Orientation of ⁶⁴Zn³²S in 6 kV/cm and 60 GW/cm²

Treat ⁶⁴Zn³²S as a rigid linear rotor with B = 5.507 GHz. A static field of 6 kV/cm acts on its dipole of 5.32 D, and a nonresonant laser of 60 GW/cm², polarized along that field, acts on its polarizability anisotropy of 4.6 Å³ (B3LYP/def2-TZVPPD). The coupling is 0.5034 GHz per D·kV/cm and 0.3163 GHz per Å³·GW/cm². In units of B, rounded, with constants dropped and nuclear spin ignored,

H = J² − 2.92 cos θ − 15.9 cos²θ,

where θ is the angle between axis and field. The angular momentum J has projection M = 0 on the field. Bound the lowest energy E in this sector, and its ⟨cos θ⟩. All claims are about this model, not about experiment.

Bounds, including derived ones and the tabulated min U and max U, are rounded outwards (lower ones down, upper ones up). Slacks come from the printed numbers.

Put c = cos θ and write the state's θ dependence as f(c). Then H takes f to −(1 − c²)f″ + 2cf′ + (−2.92c − 15.9c²)f. Dropping the derivatives gives E ≥ −18.82, from c = 1. The field-free state f = 1 has ⟨c⟩ = 0 and ⟨c²⟩ = 1/3, so E ≤ −5.300.

For f = exp(∫W dc) the local energy is

U = −2.92c − 15.9c² + 2cW − (1 − c²)(W′ + W²),

and Barta's inequalities put E between its least and greatest values on [−1, 1]. The least is concave in W, so finding a good polynomial W is a convex problem.

W = 1.5 gives U = −2.25 + 0.08c − 13.65c², with minima −15.98 at c = −1 and −15.82 at c = 1.

W = 1.57 + 2.1c gives U = −4.5649 − 6.374c − 11.5451c² + 6.594c³ + 4.41c⁴, with minima −11.920 at c = −1 and −11.980 at c = 0.87.

W = 2.5006 + 2.165c − 1.041c² gives U ≈ −8.418 − 6.6644c − 2.63298c² + 11.17113c³ − 1.60271c⁴ − 4.50753c⁵ + 1.08368c⁶, with minima −11.5692 at c = −1, −11.5687 at c = 0.76 and −11.5708 at c = 1.

In the table, Ritz's upper bound uses a polynomial f of one degree more than W. Degree 25 gives E ≤ −11.51203110, which is 6.21 below the field-free state's energy. Slack is the distance from min U up to that bound, relative to 6.21. The moments are those of the dual optimum, an uncertified distribution on the lowest points of U.

degree of W | min U | slack | max U | Ritz | ⟨c⟩ | ⟨c²⟩ | time
0 | −16.0 | 72% | −2.2 | −8.4 | 0.000 | 1.000 | 30 ms
1 | −11.99 | 7.7% | −3.7 | −10.4 | 0.760 | 0.776 | 40 ms
2 | −11.571 | 0.95% | −6.8 | −11.26 | 0.847 | 0.761 | 60 ms
3 | −11.5196 | 0.12% | −9.1 | −11.471 | 0.859 | 0.760 | 100 ms
5 | −11.51234 | 0.0050% | −10.0 | −11.51162 | 0.860 | 0.761 | 200 ms
7 | −11.51218 | 0.0024% | −9.0 | −11.5120297 | 0.860 | 0.761 | 300 ms
10 | −11.5120380 | 0.00011% | −11.31 | −11.51203110 | 0.860 | 0.761 | 700 ms

The state of degree 25 has ⟨c⟩ = 0.860 and ⟨c²⟩ = 0.761. Altogether −11.5120380 ≤ E ≤ −11.51203110, or about −63.40 GHz for ⁶⁴Zn³²S. Barta's lower bound is closer than Ritz's upper one at degree 1, 2, 3 and 5. The constant W = 2.92/2 would make U flat, and the bound exact, if the cos²θ coupling were W² ≈ 2.13 in place of 15.9.

E is concave in the coupling x = 2.92 of cos θ, with slope −⟨cos θ⟩. Lower bounds on either side (each from its own W), with the Ritz bound at x (rounded up), therefore enclose the slope. W of degree 0 gives E ≥ −16 at x = −7.08 and E ≥ −21 at 12.92, so (−16 + 11)/10 ≤ ⟨cos θ⟩ ≤ (−11 + 21)/10, or −0.5 ≤ ⟨cos θ⟩ ≤ 1.0 (one side is trivial). W of degree 1 gives E ≥ −9.9 at x = −0.08 and E ≥ −14.3 at 5.92, so (−9.9 + 11.5)/3 ≤ ⟨cos θ⟩ ≤ (−11.5 + 14.3)/3, or 0.53 ≤ ⟨cos θ⟩ ≤ 0.94. W of degree 10 gives E ≥ −11.42601 at x = 2.82 and E ≥ −11.598103 at 3.02, so (−11.42601 + 11.512031)/0.1 ≤ ⟨cos θ⟩ ≤ (−11.512031 + 11.598103)/0.1, or 0.86021 ≤ ⟨cos θ⟩ ≤ 0.86072. The mean dipole of ⁶⁴Zn³²S along the field is between 4.5763 and 4.5791 D.

Gaps and ratios use the printed bounds unless stated. Intermediate decimals and uncertified values are each rounded from full precision. The final lower bound is the table's at degree 10.